7 repelling beads joined by 10 springs

Classical beads a to g move in three dimensions. Each of the springs ab, ac, ae, af, bc, bd, cd, de, df, dg has the energy r²/2, and each of the 21 pairs of beads adds 1/r, r being their distance. Springs can cross. Enclose the lowest energy E₀.

Bounds are rounded outwards (lower ones down, upper ones up), the best c down, and energies in other dimensions up. Unless stated otherwise, gaps come from the printed bounds.

For any w > 0, 1/r ≥ m(w) − wr²/2 with m = (3/2)w^(1/3), and equality at w = 1/r³. Giving each pair a weight w leaves Σ m(w) plus a quadratic form in the positions, with the matrix Ω = L − L(w), where L is the springs' graph Laplacian and L(w) that of the weights. So Ω ⪰ 0 proves E₀ ≥ Σ m(w).

Equal weights. The degrees are 4, 3, 3, 5, 2, 2, 1, and det(λ − L) = λ(λ − 2)²(λ − 4)(λ³ − 12λ² + 40λ − 28). Its lowest nonzero root, 0.9486, must cover the eigenvalue 7w of L(w), so w = 0.1355 (rounded down) and E₀ ≥ 16.17.

Paths. There are 10, 10, 1 pairs at graph distances D = 1, 2, 3. Try w = c/D³. By Cauchy–Schwarz a pair's r² is at most D times the sum of r² along a shortest path, so it loads each spring there by c/D², shared equally among such paths. The loads, divided by c, are
dg: 1 + 4/4 + 1/9 = 2.1111
de df: 1 + (11/4)/4 + (1/4)/9 = 1.7153
bd cd: 1 + (9/4)/4 + (1/4)/9 = 1.5903
ae af: 1 + (7/4)/4 + (1/4)/9 = 1.4653
ab ac: 1 + (5/4)/4 + (1/4)/9 = 1.3403
bc: 1
Loads up to 1 keep Ω ⪰ 0, so c ≈ 0.4737. The unrounded c gives m ≈ 1.1693, 0.5846, 0.3898 and E₀ ≥ 17.92. Testing Ω directly allows c = 0.5953, for 19.34.

Free weights. E is convex in the Gram matrix of the beads, so its minimum in 6 dimensions is easy to find, and its unrounded distances give the best w, here rounded down.
pairs | D | r | w | m | r in 3D
ab ac | 1 | 1.121 | 0.709 | 1.3375 | 1.13
ae af | 1 | 1.176 | 0.615 | 1.2756 | 1.18
bc | 1 | 0.956 | 1.14 | 1.5670 | 0.93
bd cd | 1 | 1.213 | 0.56 | 1.2364 | 1.22
de df | 1 | 1.278 | 0.479 | 1.1736 | 1.28
dg | 1 | 1.356 | 0.401 | 1.1061 | 1.36
ad | 2 | 1.288 | 0.468 | 1.1646 | 1.28
be bf ce cf | 2 | 1.766 | 0.181 | 0.8485 | 1.59–2.00
bg cg | 2 | 2.340 | 0.078 | 0.6409 | 2.34
ef | 2 | 1.632 | 0.23 | 0.9190 | 1.56
eg fg | 2 | 2.306 | 0.0815 | 0.6503 | 2.31
ag | 3 | 2.641 | 0.0542 | 0.5677 | 2.63
Ω has the diagonal 0.83, 0.151, 0.151, 2.053, 0.233, 0.233, 0.226, and exact elimination finds only the positive pivots 0.830, 0.05, 0.02, 0.04, 0.001, 0.0006. So E₀ ≥ 21.347. Weights of 14 digits (<0.01 s) give 21.356, and with the best of 150 descents in 3D,
21.356 ≤ E₀ ≤ 21.406.

Relative to the upper bound, the gap is 24% with equal weights, 16% with paths, 9.7% with the best c and 0.23% with free weights. The relaxed optimum spans 4 dimensions (numerically), with Σx² = 4.50, 2.22, 1.33, 0.457 along its principal axes. The trial has Σx² = 4.47, 2.44, 1.65. Of the gap, from unrounded values, 0.8% is the quadratic form Ω, and the tangents lose 99.2%, led by the rows of be (91.7%), ef (3.7%) and bc (3.1%). The best energies found in 1D (26.446) and in 2D (22.088) obey the same bound.